Random isotopes in a harmonic zigzag chain: the zero-point energy

Atoms of mass 1 on the infinite zigzag chain (short bonds join i to i + 1, and long bonds i to i + 2) have one displacement x each. A site has 2 short bonds and 2 long bonds. A bond costs ½K(x_i − x_j)², with K = 2 (short) and 1 (long). Independently, with probability 1/2, each atom has its mass multiplied by 3.
Bound the quantum ground-state energy per atom, e, with ħ = 1.

Bounds and ranges, including those in percent, are rounded outwards (lower ends down, upper ends up). Gaps and other percentages come from the printed bounds.

Let ξ = 1 or 1/3 be the factor on an atom's inverse mass, so that ξ_k = ⟨ξᵏ⟩ = 2/3, 5/9, 14/27, 41/81, 122/243. With D the force-constant matrix in mass-weighted coordinates, e = ½ tr √D per atom. This is 1.14451 to 1.14457 if every ξ = 1, and 0.66078 to 0.66082 if every ξ = 1/3. It is jointly concave in the ξ's and, as a trace norm, jointly convex in their square roots. By Jensen's inequality, the uniform crystal with ξ = 2/3 gives e ≤ 0.9346, and that with ξ = 0.622 ≤ ⟨√ξ⟩² gives e ≥ 0.9026. The latter is also the energy of two pure domains, up to rounding.

At most μ₀ = 1 mode per atom can have ω > 0. The moments μ_k = tr Dᵏ per atom are sums over closed walks on the atoms. Staying has the weight 6/m, and stepping along a bond −K/m. Using one atom j times brings a factor ξ_j:
μ₁ = 6ξ₁ = 4
μ₂ = 36ξ₂ + 10ξ₁² = 220/9
μ₃ = 216ξ₃ + 180ξ₁ξ₂ − 24ξ₁³ = 1544/9
μ₄ = 1296ξ₄ + 1440ξ₁ξ₃ + 754ξ₂² − 444ξ₁²ξ₂ + 32ξ₁⁴ = 34646/27
μ₅ = 7776ξ₅ + 10800ξ₁ξ₄ + 11820ξ₂ξ₃ − 2340ξ₁²ξ₃ − 2700ξ₁ξ₂² + 480ξ₁³ξ₂ − 40ξ₁⁵ = 2413552/243

Now 2e sums ω over the modes, and μ_k sums ω²ᵏ. By Hölder's inequality, e ≤ ½√(μ₀μ₁) ≤ 1.0000 and e ≥ ½√(μ₁³/μ₂) ≥ 0.8090. Polynomials that are nonnegative for ω ≥ 0 and have no odd power beyond ω, summed over the modes, do better:
(ω − 1.5)²(ω − 2.5)²(ω² + 8ω + 19.75) = ω⁶ − 20.75ω⁴ + 238.1875ω² − 480ω + 277.734375 ≥ 0, so 960e ≤ 277.734375μ₀ + 238.1875μ₁ − 20.75μ₂ + μ₃, or e ≤ 0.9322.
ω(ω − 2)²(ω − 3)²(31ω³ + 310ω² + 1111ω + 1500) = 31ω⁸ − 842ω⁶ + 8623ω⁴ − 50004ω² + 54000ω ≥ 0, so 108000e ≥ 50004μ₁ − 8623μ₂ + 842μ₃ − 31μ₄, or e ≥ 0.8694.

Such polynomials with n double roots need the moments up to μ_2n, and the best roots are Gauss nodes. The moments are exact, from an expansion in the fluctuations of ξ with the listed number of terms.
n | μ_2n/μ_(2n−1) | terms | e ≥ | e ≤ | gap/upper bound | seconds from n − 1 to n
2 | 7.48 | 172 | 0.877 | 0.929 | 5.6% | 0.003
3 | 7.91 | 742 | 0.8911 | 0.9163 | 2.8% | 0.006
4 | 8.11 | 2830 | 0.8971 | 0.9112 | 1.5% | 0.009
5 | 8.23 | 9752 | 0.9001 | 0.9094 | 1.0% | 0.03
6 | 8.32 | 32308 | 0.9016 | 0.9083 | 0.74% | 0.09
8 | 8.42 | 326336 | 0.9034 | 0.9072 | 0.42% | 1
10 | 8.49 | 3111924 | 0.90428 | 0.90668 | 0.26% | 13
In all, 0.90428 ≤ e ≤ 0.90668.

The random mixture lies 0.1% to 0.5% above two pure domains, so zero-point motion strictly favours demixing. At other probabilities, with n = 9 or the domains for the lower bound:
probability | μ₁ | μ₂ | e ≥ | e ≤ | excess over domains
0.1 | 5.6 | 1868/45 | 1.09613 (domains) | 1.09826 | at most 0.20%
0.25 | 5 | 629/18 | 1.02444 | 1.02705 | 0.07% to 0.34%
0.75 | 3 | 14.5 | 0.7819 | 0.7852 | 0.01% to 0.45%
0.9 | 2.4 | 8.8 | 0.70915 (domains) | 0.71134 | at most 0.31%